The best order of 7 unequal inverse-square repellers in a linear harmonic trap

7 classical particles move on the x axis: 4 of kind A (charge q = 1, trap energy 0.5x² + 0.1x) and 3 of kind B (charge q = 4, trap energy 2x²). A pair at distance r adds qq′/r². Find the order in the ground state, and enclose its energy E₀.

Bounds, including the cost of other orders, are rounded outwards (lower ones down, upper ones up), and the closest rival's energy down and its slack up. Percentages come from the printed bounds.

In a fixed order each pair energy is convex in x′ − x, so it lies above its tangent at trial positions, a constant force 2qq′/r³. The particles then decouple. With G the net force on one from the others and the linear term, minimizing kx²/2 − Gx, where k = q, gives E ≥ E_trial − Σ (kx − G)²/(2k) for that whole order. Take AABBBAA at −3.64, −2.71, −1.5, −0.02, 1.45, 2.64, 3.56. For each later particle, a row gives the distance, the pair energy and the force on that particle.
A₁ | 0.93, 1.1562, 2.486 | 2.14, 0.87344, 0.816 | 3.62, 0.30524, 0.169 | 5.09, 0.15439, 0.061 | 6.28, 0.02536, 0.008 | 7.2, 0.01929, 0.005
A₂ | 1.21, 2.73205, 4.516 | 2.69, 0.55278, 0.411 | 4.16, 0.23114, 0.111 | 5.35, 0.03494, 0.013 | 6.27, 0.02544, 0.008
B₃ | 1.48, 7.3046, 9.871 | 2.95, 1.83855, 1.246 | 4.14, 0.23338, 0.113 | 5.06, 0.15623, 0.062
B₄ | 1.47, 7.40432, 10.074 | 2.66, 0.56532, 0.425 | 3.58, 0.3121, 0.174
B₅ | 1.19, 2.82466, 4.747 | 2.11, 0.89845, 0.852
A₆ | 0.92, 1.18147, 2.568
particle | G | kx | slack
A₁ | −3.645 | −3.64 | 1.3×10⁻⁵
A₂ | −2.673 | −2.71 | 0.00068
B₃ | −5.96 | −6 | 0.00020
B₄ | −0.222 | −0.08 | 0.0025
B₅ | 5.893 | 5.8 | 0.0011
A₆ | 2.638 | 2.64 | 2.0×10⁻⁶
A₇ | 3.569 | 3.56 | 4.1×10⁻⁵
The rows' pair energies sum to 2.53392 + 3.57635 + 9.53276 + 8.28174 + 3.72311 + 1.18147, and the trap adds 28.80925. The minimum for AABBBAA is therefore in [57.6340, 57.6387].

trial for AABBBAA | lower | upper | gap/E₀
equal spacing 1.2 from −3.6, matched to the equilibrium | 24 | 61 | 64%
equilibrium rounded to 0.1 | 55.1 | 57.8 | 4.7%
equilibrium rounded to 0.01 | 57.6340 | 57.6387 | 0.0082%
equilibrium rounded to 0.001 | 57.638241 | 57.638299 | 0.00010%

The closest rival, AAABBBA, taken at −3.83, −2.93, −2.14, −1.04, 0.41, 1.93, 3.32, has the unbalanced forces 0.052, 0.039, −0.113, −0.091, 0.222, −0.135, 0.006, so it can't go below its energy less its slack, 57.853 − 0.018 = 57.835. Certifying all 35 orders at their equilibria, in interval arithmetic, took 0.06 s. The table has the lowest 14 and the highest two.
rank | order | spacings | E, at least
1 | AABBBAA | 0.93, 1.21, 1.48, 1.47, 1.19, 0.92 | 57.638295
2 | AAABBBA | 0.90, 0.79, 1.10, 1.45, 1.51, 1.39 | 57.853
3 | AABABBA | 0.92, 1.19, 1.03, 1.02, 1.50, 1.39 | 58.65
4 | AABBABA | 0.93, 1.20, 1.46, 1.03, 1.06, 1.38 | 58.65
5 | ABBBAAA | 1.41, 1.51, 1.45, 1.08, 0.78, 0.89 | 58.94
6 | ABABBAA | 1.39, 1.05, 1.03, 1.46, 1.19, 0.92 | 59.03
7 | ABBABAA | 1.41, 1.50, 1.01, 1.03, 1.18, 0.91 | 59.36
8 | AAABBAB | 0.89, 0.78, 1.10, 1.44, 1.05, 1.10 | 59.60
9 | AAAABBB | 0.88, 0.76, 0.71, 1.04, 1.44, 1.57 | 59.64
10 | AAABABB | 0.89, 0.78, 1.09, 1.01, 1.01, 1.56 | 59.93
11 | ABABABA | 1.39, 1.05, 1.02, 1.02, 1.05, 1.37 | 60.09
12 | AABABAB | 0.92, 1.19, 1.02, 1.01, 1.04, 1.09 | 60.45
13 | ABAABBA | 1.38, 1.01, 0.66, 0.98, 1.49, 1.38 | 60.56
14 | ABBAABA | 1.40, 1.49, 0.98, 0.66, 1.01, 1.36 | 60.89
34 | BAAAABB | 1.01, 0.64, 0.62, 0.62, 0.95, 1.53 | 66.40
35 | BBAAAAB | 1.52, 0.94, 0.62, 0.62, 0.64, 1.02 | 67.06
The first equilibrium's energy is at most 57.638296. So 57.638295 ≤ E₀ ≤ 57.638296, and the ground state is AABBBAA. Any other order costs at least 0.21 more, about 0.36% of E₀.